Certified correlations of the spin-1 Heisenberg two-leg ladder with biquadratic exchange

Each cell n ∈ ℤ has spins aₙ and bₙ of length 1 (ħ = 1), and

H = Σₙ [aₙ·aₙ₊₁ + bₙ·bₙ₊₁ + aₙ·bₙ − 2 [(aₙ·aₙ₊₁)² + (bₙ·bₙ₊₁)² + (aₙ·bₙ)²]].

Bound the mean of O = bₙ·aₙ₊₂, averaged over n, in every ground state, and then other correlations.

Bounds are rounded outwards (lower ones down, upper ones up). Widths come from the printed bounds.

The spectrum of O runs from −2 to 1. A matrix-product state of bond dimension χ = 48 has energy at most U = −18.4541 per cell. A ground state of H is a trial state for H + tΣₙO, so if that operator's energy is at least L(t), then t⟨O⟩ ≥ L(t) − U.

Averaged over translations, any state's density matrix on the consecutive sites a₁, b₁, a₂, b₂, a₃, b₃, a₄ (written a₁…a₄) has equal marginals on its first and last five spins. Minimizing the energy over all such matrices, at round values of t picked with hindsight from the optimization below, gives:

t | L(t) | ⟨O⟩
−2 | −18.308 | ≤ −0.073
−1 | −18.372 | ≤ −0.082
−0.5 | −18.603 | ≤ 0.298
1 | −19.684 | ≥ −1.230
2 | −20.627 | ≥ −1.087
5 | −24.118 | ≥ −1.133

With t optimized for each side, and shown rounded, the interval closes as follows. Each row rests on separate certificates, which are not printed. Widths are fractions of the operator's spectral range.

best cluster tried of each length, by L(0) | L(0) | best t (lower, upper) | ⟨O⟩ | width | time
a₁…a₃ | −20.695 | 7.95, −4.36 | −1.447 to 0.546 | 66% | 0.1 s
b₁…a₄ | −19.023 | 2.83, −1.5994 | −1.090 to 0.069 | 39% | 0.2 s
a₁…a₄ | −18.907 | 2.58, −1.32 | −1.077 to −0.130 | 32% | 1 s

Without any U, a₁…a₄ allows −2 to 1; with U = −14.99999 (χ = 1), −1.644 to 0.872; with U = −16.279 (χ = 2), −1.506 to 0.662; with U = −17.46 (χ = 4), −1.330 to 0.364; with U = −18.103 (χ = 8), −1.189 to 0.102.

The same method bounds other means. The last two columns, from the density matrix that gives L(0) and from the trial state, are uncertified.

operator | spectral range | proved on a₁…a₄ | width | at L(0) | trial state
aₙ·aₙ₊₁ | 3 | −1.409 to −0.755 | 22% | −1.157 | −0.989
aₙ·bₙ | 3 | −1.620 to −0.544 | 36% | −1.157 | −1.322
(aₙ·aₙ₊₁)² | 3 | 2.142 to 2.884 | 25% | 2.573 | 2.377
(aₙ·bₙ)² | 3 | 1.857 to 3.272 | 47% | 2.573 | 2.824
bₙ·aₙ₊₁ | 3 | 0.285 to 0.950 | 22% | 0.715 | 0.665
(bₙ·aₙ₊₁)² | 3 | 1.014 to 1.574 | 19% | 1.195 | 1.219
bₙ·aₙ₊₂ | 3 | −1.077 to −0.130 | 32% | −0.672 | −0.457
aₙ·aₙ₊₂ | 3 | 0.140 to 0.982 | 28% | 0.715 | 0.455
aₙ·bₙ₊₂ | 3 | −1.308 to −0.117 | 40% | −0.672 | −0.456